Order of two Bloch levels at k = (0, 0, 1/2) in a base-centred orthorhombic lattice with space group Cmmm

A particle in the infinite continuum has H = −∇² + V, with

V = −1.5 C₁ + 2 C₂
C₁ = cos x cos y
C₂ = cos x cos y cos z

The coordinates are the phases bᵢ·r of the conventional cell's reciprocal basis, so ∇² = ∂x² + 0.75∂y² + 1.25∂z², with energies in units of ħ²b₁²/2m. Reciprocal vectors G = (h, j, l) have integer entries with h + j even, and |G|² = h² + 0.75j² + 1.25l².

At Bloch vector k = (0, 0, 1/2), sector A is even under (x, y, z) → (−x, y, z) and (x, −y, z), and odd under (x, −y, −z). Sector B is even under (−x, y, z), (x, −y, z) and (−x, −y, −z). Bound their lowest levels, E_A and E_B, and Δ = E_B − E_A.

Bounds are rounded outwards (lower ones down, upper ones up), and each term in a sum's upper bound is rounded up. Percentages and bounds on Δ come from the printed numbers.

Term by term, V ≥ v = −(1.5×1 + 2×1) = −3.5.

Sector A has symmetrized waves of kinetic energy 0.3125, 2.0625, 2.8125, …, of which three are needed.

function | kinetic energy t | mean square
f₁ = sin(z/2) | 0.3125 | 1/2
f₂ = cos x cos y sin(z/2) | 2.0625 | 1/8
f₃ = cos x cos y sin(3z/2) | 4.5625 | 1/8

C₁f₁ = f₂
C₂f₁ = −(1/2) f₂ + (1/2) f₃
Vf₁ = −2.5 f₂ + f₃

So f₁ has energy θ = 0.3125, and squared couplings (after normalization) w₂ = 2.5²/4 = 1.5625 and w₃ = 1²/4 = 0.25. W = V − v is nonnegative with mean 3.5 in f₁, so Cauchy–Schwarz gives W ≥ |Wf₁⟩⟨Wf₁|/⟨f₁, Wf₁⟩ (Aronszajn). This rank-one term lifts the lowest level of −∇² + v from −3.1875 to at least E, for any E between that and the next level, −1.4375, at which Σ w/(t + v − E) ≤ 3.5²/(E + 3.1875) − 3.5. At E = −1.76 the left side is 1.5625/0.3225 + 0.25/2.8225 ≤ 4.845 + 0.089 = 4.934 and the right is at least 5.081, so E_A ≥ −1.76. V averages 0 in f₂, so f₁ + u f₂ has energy (0.3125 − 1.25 u + 0.515625 u²)/(1 + 0.25 u²), and u = 1 gives E_A ≤ −0.33.

Sector B starts at t = 0.3125, 2.0625, 2.8125, …, of which three are needed.

function | t | mean square
g₁ = cos(z/2) | 0.3125 | 1/2
g₂ = cos x cos y cos(z/2) | 2.0625 | 1/8
g₃ = cos x cos y cos(3z/2) | 4.5625 | 1/8

C₁g₁ = g₂
C₂g₁ = (1/2) g₂ + (1/2) g₃
Vg₁ = −0.5 g₂ + g₃

Here θ = 0.3125, and w₂ = 0.5²/4 = 0.0625 and w₃ = 1²/4 = 0.25. Now W has mean 3.5, and E = −1.46 lies between −3.1875 and −1.4375. The sum is 0.0625/0.0225 + 0.25/2.5225 ≤ 2.778 + 0.100 = 2.878, against 3.5²/1.7275 − 3.5 ≥ 3.591, so E_B ≥ −1.46. V averages 0 in g₃, so g₁ + u g₃ has energy (0.3125 + 0.5 u + 1.140625 u²)/(1 + 0.25 u²), and u = −0.23 gives E_B ≤ 0.26.

So far −1.13 ≤ Δ ≤ 2.02, which leaves the order open. Now let P project on a sector's n functions of least kinetic energy, listed above or not. Ritz's upper bound ignores the rest. Schur's lower bound keeps the couplings to them, but lowers V to −3.5 among them. Aronszajn's lowers W = V + 3.5 ≥ 0 to WP(PWP)⁻¹PW, and also bounds the second level, which Temple's inequality needs.

sector | n | Ritz (upper) | Schur | Aronszajn | Temple | (upper − best lower)/splitting | time
A | 1 | 0.32 | −2.11 | −1.76 | no bound | 276% | 5 ms
A | 3 | −0.35 | −0.99 | −0.79 | −2.50 | 58% | 4 ms
A | 7 | −0.518 | −0.575 | −0.569 | −0.631 | 6.8% | 5 ms
A | 16 | −0.5520 | −0.5533 | −0.5533 | −0.5576 | 0.17% | 5 ms
A | 36 | −0.5530237 | −0.5530304 | −0.5530302 | −0.5530811 | 0.00086% | 7 ms
B | 1 | 0.32 | −1.48 | −1.46 | no bound | 236% | 4 ms
B | 3 | 0.28 | −0.21 | −0.20 | no bound | 64% | 5 ms
B | 7 | 0.2057 | 0.1957 | 0.1966 | 0.1790 | 1.2% | 5 ms
B | 16 | 0.20062 | 0.20005 | 0.20007 | 0.19726 | 0.073% | 5 ms
B | 36 | 0.2001968 | 0.2001948 | 0.2001948 | 0.2001712 | 0.00027% | 7 ms

Hence 0.7532185 ≤ Δ ≤ 0.7532270, and A is lower. Among all the levels at this k (uncertified), E_A is band 1 and E_B is band 2.

First-order perturbation theory gives Δ = 0, missing the splitting. Second order gives 0.3125 − 1.5625/1.75 − 0.25/4.25 ≈ −0.639 for A, which is provably too low, by about 11% of |Δ|. For B it gives 0.3125 − 0.0625/1.75 − 0.25/4.25 ≈ 0.218, which is provably too high, by about 2.4% of |Δ|.

Against E_B ≈ 0.20020, at n = 7 the Ritz value, 0.20562, is 0.00542 too high and the Schur bound, 0.19574, is 0.00446 too low. The omitted part of the state has mean kinetic energy 8.0 and mean potential −0.7 (uncertified), where the bound assumes −3.5. Giving every omitted function the least of their kinetic energies, 6.8125, makes the Schur bound 0.19195, which multiplies its error by 1.8.